Certified correlations of a spin-½ Heisenberg strip with three sites, three triangles and three squares per cell

Each cell n ∈ ℤ has spins aₙ, bₙ and cₙ of length ½ (ħ = 1), and

H = Σₙ [aₙ·bₙ + aₙ·cₙ + aₙ·aₙ₊₁ + bₙ·cₙ + bₙ·cₙ₊₁ + cₙ·aₙ₊₁ + cₙ·bₙ₊₁].

Bound the mean of O = bₙ·aₙ₊₁, averaged over n, in every ground state, and then other correlations.

Bounds, including those on probabilities, are rounded outwards (lower ones down, upper ones up). Widths and probabilities come from the printed bounds.

The spectrum of O runs from −0.75 to 0.25. A matrix-product state of bond dimension χ = 48 has energy at most U = −1.687 per cell. A ground state of H is a trial state for H + tΣₙO, so if that operator's energy is at least L(t), then t⟨O⟩ ≥ L(t) − U.

For t = 2, that operator is the sum of the translates of

K = 0.9 a₂·b₂ + 0.1 a₃·b₃ + a₂·c₂ + a₂·a₃ + 0.1 b₁·c₁ + 0.9 b₂·c₂ + b₁·c₂ − 0.05 c₁·a₂ + 1.05 c₂·a₃ + 0.25 c₁·b₂ + 0.75 c₂·b₃ + 0.65 b₁·a₂ + 1.35 b₂·a₃.

The sectors of K begin at −2.112 for total spin ½, −2.005 for 3/2, −0.586 for 5/2 and 2.25 for 7/2. So ⟨O⟩ ≥ (−2.112 + 1.687)/2 ≥ −0.213.

Averaged over translations, any state's density matrix on the consecutive sites a₁, b₁, c₁, a₂, b₂, c₂, a₃, b₃, c₃, a₄, b₄ (written a₁…b₄) has equal marginals on its first and last eight spins. Minimizing the energy over all such matrices, at round values of t picked with hindsight from the optimization below, gives:

t | L(t) | ⟨O⟩
−5 | −2.785 | ≤ 0.220
−2 | −2.112 | ≤ 0.213
−1 | −1.923 | ≤ 0.236
0.5 | −1.749 | ≥ −0.124
1 | −1.746 | ≥ −0.059
2 | −1.887 | ≥ −0.100

With t optimized for each side, and shown rounded, the interval closes as follows. Each row rests on separate certificates, which are not printed. At infinite t, H drops out, which leaves a bound on O alone, such as an end of its spectrum. Widths are fractions of the operator's spectral range.

best cluster tried of each length, by L(0) | L(0) | best t (lower, upper) | ⟨O⟩ | width | time
a₁…c₂ | −2.412 | 2.28, −∞ | −0.340 to 0.25 | 59% | 0.05 s
b₁…b₃ | −2.034 | 1.896, −11 | −0.194 to 0.245 | 44% | 0.07 s
a₁…b₃ | −1.837 | 1.246, −3.95 | −0.118 to 0.237 | 36% | 0.1 s
b₁…a₄ | −1.806 | 1.25, −2.8 | −0.081 to 0.216 | 30% | 0.2 s
b₁…b₄ | −1.787 | 1.09, −2.42 | −0.061 to 0.212 | 27% | 0.5 s
a₁…b₄ | −1.784 | 1.18, −2.37 | −0.057 to 0.212 | 27% | 2 s

Without any U, a₁…b₄ allows −0.75 to 0.25; with U = −1.077 (χ = 1), −0.399 to 0.25; with U = −1.334 (χ = 2), −0.276 to 0.25; with U = −1.537 (χ = 4), −0.160 to 0.246; with U = −1.646 (χ = 8), −0.089 to 0.226.

The same method bounds other means. The last two columns, from the density matrix that gives L(0) and from the trial state, are uncertified.

operator | spectral range | proved on a₁…b₄ | width | at L(0) | trial state
aₙ·bₙ | 1 | −0.281 to 0.040 | 32% | −0.121 | −0.101
aₙ·cₙ | 1 | −0.300 to 0.087 | 39% | −0.081 | −0.068
aₙ·aₙ₊₁ | 1 | −0.501 to −0.290 | 21% | −0.453 | −0.395
bₙ·cₙ | 1 | −0.594 to −0.025 | 57% | −0.338 | −0.390
bₙ·cₙ₊₁ | 1 | −0.620 to −0.183 | 44% | −0.408 | −0.347
cₙ·aₙ₊₁ | 1 | −0.189 to 0.148 | 34% | −0.004 | −0.056
cₙ·bₙ₊₁ | 1 | −0.595 to −0.154 | 44% | −0.378 | −0.330
bₙ·aₙ₊₁ | 1 | −0.057 to 0.212 | 27% | 0.098 | 0.103
bₙ·bₙ₊₁ | 1 | −0.046 to 0.249 | 30% | 0.169 | 0.167

These averages over n have consequences. The spins aₙ and aₙ₊₁ are entangled for at least some n, as −0.29 < −0.25, the limit for separable states, and form a singlet with mean probability 54.0 to 75.1%. The signs of ⟨aₙ·bₙ⟩, ⟨aₙ·cₙ⟩, ⟨cₙ·aₙ₊₁⟩, ⟨bₙ·aₙ₊₁⟩ and ⟨bₙ·bₙ₊₁⟩ stay open.